Ground-state bootstrap of a loop of five Josephson junctions

Superconducting islands 1, 2, 3 and 4 and the ground, 0, are joined by the junctions 1–0 (area 0.5), 1–4, 2–0, 2–3 (area 2) and 3–4. A junction of the default area, 1, has capacitance C and Josephson energy 4, in units of e²/2C. H = 4nᵀc⁻¹n + V, where c is the capacitance matrix in units of C, nⱼ = −i ∂/∂φⱼ counts Cooper pairs, with no cut-off, and
  V = −2 cos φ₁ − 4 cos φ₂ − 4 cos(φ₁ − φ₄) − 8 cos(φ₂ − φ₃) − 4 cos(φ₃ − φ₄).
Bound the ground energy E₀ on both sides.

Bounds, including derived ones, are rounded outwards (lower ones down, upper ones up). Gaps and growth factors come from the printed numbers.

Here c = [1.5, 0, 0, −1; 0, 3, −2, 0; 0, −2, 3, −1; −1, 0, −1, 2], so the charging energy is (56n₁² + 32n₁n₂ + 48n₁n₃ + 80n₁n₄ + 36n₂² + 64n₂n₃ + 48n₂n₄ + 48n₃² + 72n₃n₄ + 60n₄²)/11. The ground state is invariant under (φ₁, φ₂, φ₃, φ₄) → (−φ₁, −φ₂, −φ₃, −φ₄). For an angle θ, write i[H, θ] = 2κm with [θ, m] = i, and V′ = i[m, V]. The stationarity of m sin tθ is the recursion 2κt⟨m cos tθ m⟩ = ⟨V′ sin tθ⟩ − ½κt³⟨cos tθ⟩. For instance, at t = 1:
  θ = φ₁: κ = 56/11, m = (7n₁ + 2n₂ + 3n₃ + 5n₄)/7, V′ = (14 sin φ₁ + 8 sin φ₂ + 8 sin(φ₁ − φ₄) − 8 sin(φ₂ − φ₃) − 8 sin(φ₃ − φ₄))/7
    ⟨m cos θ m⟩ = (77 − 196⟨cos φ₁⟩ + 44⟨cos φ₄⟩ − 77⟨cos 2φ₁⟩ − 44⟨cos(φ₁ + φ₂)⟩ + 44⟨cos(φ₁ − φ₂)⟩ − 44⟨cos(2φ₁ − φ₄)⟩ + 44⟨cos(φ₁ + φ₂ − φ₃)⟩ + 44⟨cos(φ₁ + φ₃ − φ₄)⟩ − 44⟨cos(φ₁ − φ₃ + φ₄)⟩ − 44⟨cos(φ₁ − φ₂ + φ₃)⟩)/784
  θ = φ₁ − φ₄: κ = 36/11, m = (4n₁ − 2n₂ − 3n₃ − 5n₄)/9, V′ = (8 sin φ₁ − 8 sin φ₂ + 36 sin(φ₁ − φ₄) + 8 sin(φ₂ − φ₃) + 8 sin(φ₃ − φ₄))/9
    ⟨m cos θ m⟩ = (99 + 22⟨cos φ₄⟩ − 81⟨cos(φ₁ − φ₄)⟩ + 22⟨cos(φ₁ − φ₃)⟩ − 22⟨cos(2φ₁ − φ₄)⟩ + 22⟨cos(φ₁ + φ₂ − φ₄)⟩ − 22⟨cos(φ₁ − φ₂ − φ₄)⟩ − 99⟨cos(2φ₁ − 2φ₄)⟩ − 22⟨cos(φ₁ + φ₂ − φ₃ − φ₄)⟩ − 22⟨cos(φ₁ + φ₃ − 2φ₄)⟩ + 22⟨cos(φ₁ − φ₂ + φ₃ − φ₄)⟩)/324

For a real periodic F, H is the local energy ε = (H exp F)/exp F plus a positive form in the operators ∂ⱼ − ∂ⱼF. Take
  F = 0.3 cos φ₁ + 0.6 cos φ₂ + 0.6 cos(φ₁ − φ₄) + 1.4 cos(φ₂ − φ₃) + 0.6 cos(φ₃ − φ₄)
  ∂₁F = −0.3 sin φ₁ − 0.6 sin(φ₁ − φ₄)
  ∂₂F = −0.6 sin φ₂ − 1.4 sin(φ₂ − φ₃)
  ∂₃F = 1.4 sin(φ₂ − φ₃) − 0.6 sin(φ₃ − φ₄)
  ∂₄F = 0.6 sin(φ₁ − φ₄) + 0.6 sin(φ₃ − φ₄)
  ε = (−1039 − 130 cos φ₁ − 560 cos φ₂ − 84 cos φ₃ − 72 cos φ₄ + 63 cos 2φ₁ + 72 cos(φ₁ + φ₂) − 560 cos(φ₁ − φ₄) − 72 cos(φ₁ − φ₃) − 72 cos(φ₁ − φ₂) + 162 cos 2φ₂ − 84 cos(φ₂ − φ₄) − 1500 cos(φ₂ − φ₃) − 560 cos(φ₃ − φ₄) + 72 cos(2φ₁ − φ₄) − 72 cos(φ₁ + φ₂ − φ₄) − 84 cos(φ₁ + φ₂ − φ₃) − 72 cos(φ₁ + φ₃ − φ₄) + 72 cos(φ₁ − φ₃ + φ₄) + 84 cos(φ₁ − φ₂ + φ₃) + 72 cos(φ₁ − φ₂ − φ₄) + 84 cos(2φ₂ − φ₃) + 72 cos(φ₂ + φ₃ − φ₄) − 72 cos(φ₂ − φ₃ + φ₄) + 162 cos(2φ₁ − 2φ₄) + 84 cos(φ₁ + φ₂ − φ₃ − φ₄) + 72 cos(φ₁ + φ₃ − 2φ₄) − 84 cos(φ₁ − φ₂ + φ₃ − φ₄) + 490 cos(2φ₂ − 2φ₃) + 84 cos(φ₂ − 2φ₃ + φ₄) + 162 cos(2φ₃ − 2φ₄))/275
A sum of squares proves ε ≥ −13.1, so E₀ ≥ −13.1.

At level L, an operator O combines products of up to L of V's exponentials, and of up to L − 1 with one nⱼ. Every state has ⟨O†O⟩ ≥ 0, and the ground state is stationary and has ⟨O†[H, O]⟩ ≥ 0 too. The least and greatest ⟨H⟩ that they allow bound E₀, by exactly checked semidefinite duals. The gap is from the lower bound to the best trial energy, relative to the zero-point energy, E₀ − min V ≈ 10.4.

L | operators | lower, from ⟨O†O⟩ alone | lower | upper | gap | seconds
1 | 15 | −12.94 | −12.60 | none | 0.097 | 0.2
2 | 105 | −11.72 | −11.633 | −7.54 | 0.0039 | 170

Trial states give E₀ ≤ −6.40 (a product state) and E₀ ≤ −11.592 (all |nⱼ| ≤ 6). With constraints left out at level 2:

restriction | lower | distance from the best trial energy grows by
no product of two exponentials | −11.80 | ×5.1
no new operator uses φ₁ − φ₄ | −11.74 | ×3.6
no new operator uses φ₂ − φ₃ | −11.75 | ×3.9

The constraints bound other means too. The last two columns are uncertified.

mean of | certified at level 2, with ⟨H⟩ ≤ the trial energy | an optimum of ⟨O†O⟩ ≥ 0 at level 1 | product state
cos φ₁ | [0.530, 0.581] | 0.61 | 0.58
cos(φ₁ − φ₄) | [0.679, 0.717] | 0.71 | 0.35

With a flux phase of π on junction 3–4 instead, level 2 and a trial state put E₀ in [−10.234, −10.206], higher by at least 1.35. The harmonic approximation min V + ½Σω, with min V ≈ −22 and ω ≈ 5.66, 5.66, 5.66, 5.66, gives −10.68, which is provably too high.